Glauber dynamics of the Ising model with mixed couplings in a field on the tetragonal lattice

Every site of the tetragonal lattice (each site has 4 in-plane bonds and 2 interlayer bonds) has a spin + or −. A configuration's weight has a factor 9/10 per in-plane bond with equal spins, 3/2 per interlayer bond with equal spins and 3 per +. At rate 1 each site is redrawn given the rest. Bound the generator's least nonzero decay rate Δ, for all large periodic systems whose sides are multiples of 6 cells.

All bounds and ranges are rounded outwards (lower limits down, upper ones up). The percentage width comes from the printed bounds.

Dobrushin's bound. A one-site difference between two coupled copies heals at rate 1. It spreads to a neighbour no faster than its influence, the total variation by which it changes that neighbour's law. So Δ ≥ 1 − Σ influence. Throughout, outside neighbours are treated as independent, even if shared or adjacent, which only adds cases. A site's law, as one neighbour (the partner) changes, with one row for each value of its odds:
other neighbours | odds +:− without the partner | P(+) if the partner is +, − | influence (decimals rounded up)
in-plane bond (largest only):
in-plane +++, interlayer +− | 2187:1000 | 19683/29683, 243/343 | 0.0454
in-plane +++, interlayer −− | 243:250 | 2187/4687, 27/52 | 0.0527
in-plane ++−, interlayer +− | 27:10 | 243/343, 3/4 | 57/1372
in-plane ++−, interlayer −− | 6:5 | 27/52, 4/7 | 19/364
in-plane +−−, interlayer +− | 10:3 | 3/4, 100/127 | 19/508
in-plane +−−, interlayer −− | 40:27 | 4/7, 400/643 | 228/4501
in-plane −−−, interlayer +− | 1000:243 | 100/127, 10000/12187 | 0.0332
in-plane −−−, interlayer −− | 4000:2187 | 400/643, 40000/59683 | 0.0482
interlayer bond (largest only):
in-plane ++++, interlayer + | 59049:20000 | 177147/217147, 19683/29683 | 0.1527
in-plane ++++, interlayer − | 6561:5000 | 19683/29683, 2187/4687 | 0.1965
in-plane +++−, interlayer + | 729:200 | 2187/2587, 243/343 | 0.1370
in-plane +++−, interlayer − | 81:50 | 243/343, 27/52 | 0.1893
in-plane ++−−, interlayer + | 9:2 | 27/31, 3/4 | 15/124
in-plane ++−−, interlayer − | 2:1 | 3/4, 4/7 | 5/28
in-plane +−−−, interlayer − | 200:81 | 100/127, 400/643 | 0.1654
in-plane −−−−, interlayer − | 20000:6561 | 10000/12187, 40000/59683 | 0.1504
With the largest influences rounded up, 1 − (4·0.0527 + 2·0.1965) gives Δ ≥ 0.3962.

Pairs. Minus the generator is a sum H of projectors hₓ = 1 − (conditional average over site x), which commute unless adjacent, so H² ≥ H + Σ{h,h′} over bonds. Also {h,h′} ≥ −c(h + h′), with c the two sites' maximal correlation given the rest. The largest distinct values:
bond | their odds without each other | joint weights | c²
in-plane | 243:250, 243:250 | [[59049,67500], [67500,62500]] | 0.00277
interlayer | 6561:5000, 6561:5000 | [[43046721,21870000], [21870000,25000000]] | 0.0386
So the largest c on each bond equals the largest influence, and this gains nothing on Dobrushin.

The coefficient of h may depend on the other sites, which h leaves alone. An exact check shows {h,h′} + ah + a′h′ ≥ 0 with these a, listed by the site's odds without its partner, for partner +, −:
interlayer bond: 59049:20000 → 0.19, 0.1; 6561:5000 → 0.25, 0.17; 20000:6561 → 0.2, 0.08; 729:200 → 0.18, 0.07; 5000:729 → 0.16, 0.01; 81:50 → 0.23, 0.15; 200:81 → 0.21, 0.11; 9:2 → 0.17, 0.06; 50:9 → 0.16, 0.03; 2:1 → 0.22, 0.13
in-plane bond: 19683:4000 → 0.03, 0.06; 2187:1000 → 0.04, 0.08; 4000:2187 → 0.04, 0.08; 243:250 → 0.04, 0.08; 250:27 → 0.02, 0.04; 1000:243 → 0.03, 0.07; 243:40 → 0.03, 0.06; 27:10 → 0.04, 0.08; 40:27 → 0.04, 0.08; 6:5 → 0.04, 0.08; 15:2 → 0.02, 0.05; 10:3 → 0.03, 0.07
Over its bonds, a site's a add up, for example, to 2·0.19 + 4·0.03 = 0.5 amid in-plane ++++, interlayer ++; 0.1 + 0.25 + 4·0.04 = 0.51 amid in-plane ++++, interlayer +−; 2·0.18 + 0.06 + 3·0.03 = 0.51 amid in-plane +++−, interlayer ++; 0.07 + 0.23 + 0.08 + 3·0.04 = 0.5 amid in-plane +++−, interlayer +−; 2·0.17 + 2·0.06 + 2·0.02 = 0.5 amid in-plane ++−−, interlayer ++; 0.06 + 0.22 + 2·0.08 + 2·0.03 = 0.5 amid in-plane ++−−, interlayer +−; 2·0.15 + 0.08 + 3·0.04 = 0.5 amid in-plane +++−, interlayer −−. The largest possible sum is 0.51, so Δ ≥ 0.49.

Clusters. A semidefinite program shares the products in H² among the bonds and the connected sets of k sites, so that each set's Σb{h,h′} + Σah is ≥ 0 for every boundary. Then Δ ≥ 1 − Σa, summed over the sets that contain a site.
k | shapes | boundary cases | Δ ≥ (each a constant) | Δ ≥ (each a depends on the neighbours) | unknowns in the latter | seconds
2 | 2 | 133 | 0.3965 | 0.536 | 44 | 0.09
3 | 3 | 2070 | 0.431 | 0.554 | 213 | 5
Without the positive products of non-neighbours, k = 3 gives 0.541.

Upper bound. Δ ≤ ⟨H²⟩/⟨H⟩ for any test function. Take Σεₓuₓ, with u = 1, −1 on +, − and ε changing sign across in-plane bonds only. With dₓ = hₓuₓ, the ratio is 1 + 2Σ_bonds Re(ε*ε′)⟨dd′⟩/Σ_sites |ε|²⟨d²⟩. Each average lies between its extremes over all boundary conditions of a surrounding patch:
patch | ⟨d²⟩ | ⟨dd′⟩ in-plane | ⟨dd′⟩ interlayer | Δ ≤
12 sites (0.04 s) | 0.542 to 0.767 | 0.0149 to 0.0292 | −0.123 to −0.074 | 0.730
14 sites (0.06 s) | 0.555 to 0.763 | 0.0156 to 0.029 | −0.122 to −0.075 | 0.722
20 sites (1 s) | 0.608 to 0.751 | 0.0174 to 0.0285 | −0.12 to −0.079 | 0.697
Per cell, the last is 1 + (−4·0.0174 − 2·0.079)/(0.751). So 0.554 ≤ Δ ≤ 0.697, a width of 21% of the upper bound.